Delsarte–Yudin and Cohn–Woo three-point bounds for 13 axes on ℝP⁷ with the Coulomb repulsion 1/r

N = 13 undirected axes in ℝ⁸ act as classical particles. Two at an angle θ have the distance r = sin θ. The energy E sums 1/r over all 78 pairs, and E₀ is its minimum.

Bounds are rounded outwards (lower ones down, upper ones up). The percentages that pairs and triples leave or close come from the printed bounds.

With t = cos²θ, a pair has f(t) = 1/(1 − t)^(1/2). The zonal polynomials of ℝP⁷ are P₁ = (8t − 1)/7, P₂ = (40t² − 20t + 1)/21, P₃ = (896t³ − 840t² + 180t − 5)/231, P₄ = (3840t⁴ − 5376t³ + 2240t² − 280t + 5)/429, … By the addition theorem, each structure factor S_k = 1 + (2/13) Σ_pairs P_k(t) is a sum of squares. For h = Σ c_k P_k,
E = 84.5 c₀ − 6.5 h(1) + Σ_pairs (f − h) + 6.5 Σ_(k≥1) c_k S_k,
so E₀ ≥ 84.5 c₀ − 6.5 h(1) if h ≤ f and c₁, c₂, … ≥ 0.

Where should h touch f? The uniform moments are ⟨t^j⟩ = 1/8, 3/80, … If S₁ to S_m vanished, a particle's 12 partners would have Σ t^j = 13⟨t^j⟩ − 1 = 5/8, −41/80, … up to j = m. Rule m, the Gauss or Radau quadrature for these sums, puts w partners at each root t of a polynomial. As f's derivatives are nonnegative, its Hermite interpolant there is an h ≤ f. Each has c_k ≥ 0, and proves E₀ ≥ 6.5 Σ w f. The last column is the rule's own 1 + Σ w P_(m+1)(t), which no real configuration can make negative. All entries are calculated from the unrounded t and w.
m | polynomial | t (w) | f(t) | lower bound | S_(m+1)
1 | 96t − 5 | 0.052 (12) | 1.027 | 80.1142 | 1.0
At m = 2, the rule has a root outside (0, 1). Rule 1 has S₃ = 1.1, S₄ = 0.88, S₅ = 1.1, S₆ = 0.94, S₇ = 1.0, and nothing negative up to k = 12, so by duality those degrees add nothing.

The tangent at t = 0.05 is, to 6 decimals,
h = 1.025978 + 0.539989(t − 0.05)
= 0.998979 + 0.539989t
= 1.066477 + 0.47249 P₁.
Here f − h = (t − 0.05)² f⁽²⁾(ξ)/2 ≥ 0, h(1) = 1.53897 and E₀ ≥ 80.114.

Rule 1 needs equiangular axes with Σ_z (x·z)(z·y) = (13/8) x·y. Among the 11 triangles on a pair, positive minus negative products of cosines would number (−3/8)/√t = −1.6432, so 4.6784 would be positive, which isn't an integer. About one particle, each of its partners would see others at azimuthal cosines 0.186 (×4.678), −0.296 (×6.322), so (from the unrounded values) their structure factors on S⁶ would start 0, 0, 1.3, 1, 0.95, 1.17.

For three distinct particles x, y, z let u = x·y, v = x·z, p = y·z − uv and q = (1 − u²)(1 − v²). The zonal polynomials of the azimuths about x become Q₀ = 1, Q₁ = p, Q₂ = (7p² − q)/6, Q₃ = (3p³ − pq)/2, Q₄ = (33p⁴ − 18p²q + q²)/16, Q₅ = (143p⁵ − 110p³q + 15pq²)/48, … Averaged over triples, for i, j of the parity of k, M_k[i, j] = 11⟨u^i v^j Q_k⟩ + ⟨u^(i+j) (1 − u²)^k⟩ is positive semidefinite, by the same addition theorem, and the Gram determinant requires q ≥ p². A semidefinite program adds this up to total degree D, and interval arithmetic verifies its bound.
D | moments | nearest shells t (w) with w > 0.06, uncertified | lower bound | seconds
8 | 14 | 0.05 (12) | no gain | 0.4
12 | 33 | 0.05 (12) | no gain | 1.0
16 | 63 | 0.05 (12) | no gain | 2.6
20 | 107 | 0.05 (12) | no gain | 8.5

The best of 1000 numerical descents has, numerically, 2 kinds of site (12 + 1). Its pairs lie at t = 0.007 (×6), 0.038 (×12), 0.049 (×24), 0.050 (×12), 0.052 (×12), 0.098 (×12), where f = 1.003, 1.020, 1.025, 1.026, 1.027, 1.053 (at the unrounded t). Its verified energy gives 80.1142 ≤ E₀ ≤ 80.1334. Random positions average 84.747, so the correlation energy (the amount that the upper bound saves) is 4.614. Pairs alone leave 0.42% of the correlation energy. Triples close 0% of that at D = 8, 0% at D = 12, 0% at D = 16 and 0% at D = 20, leaving 0.42%.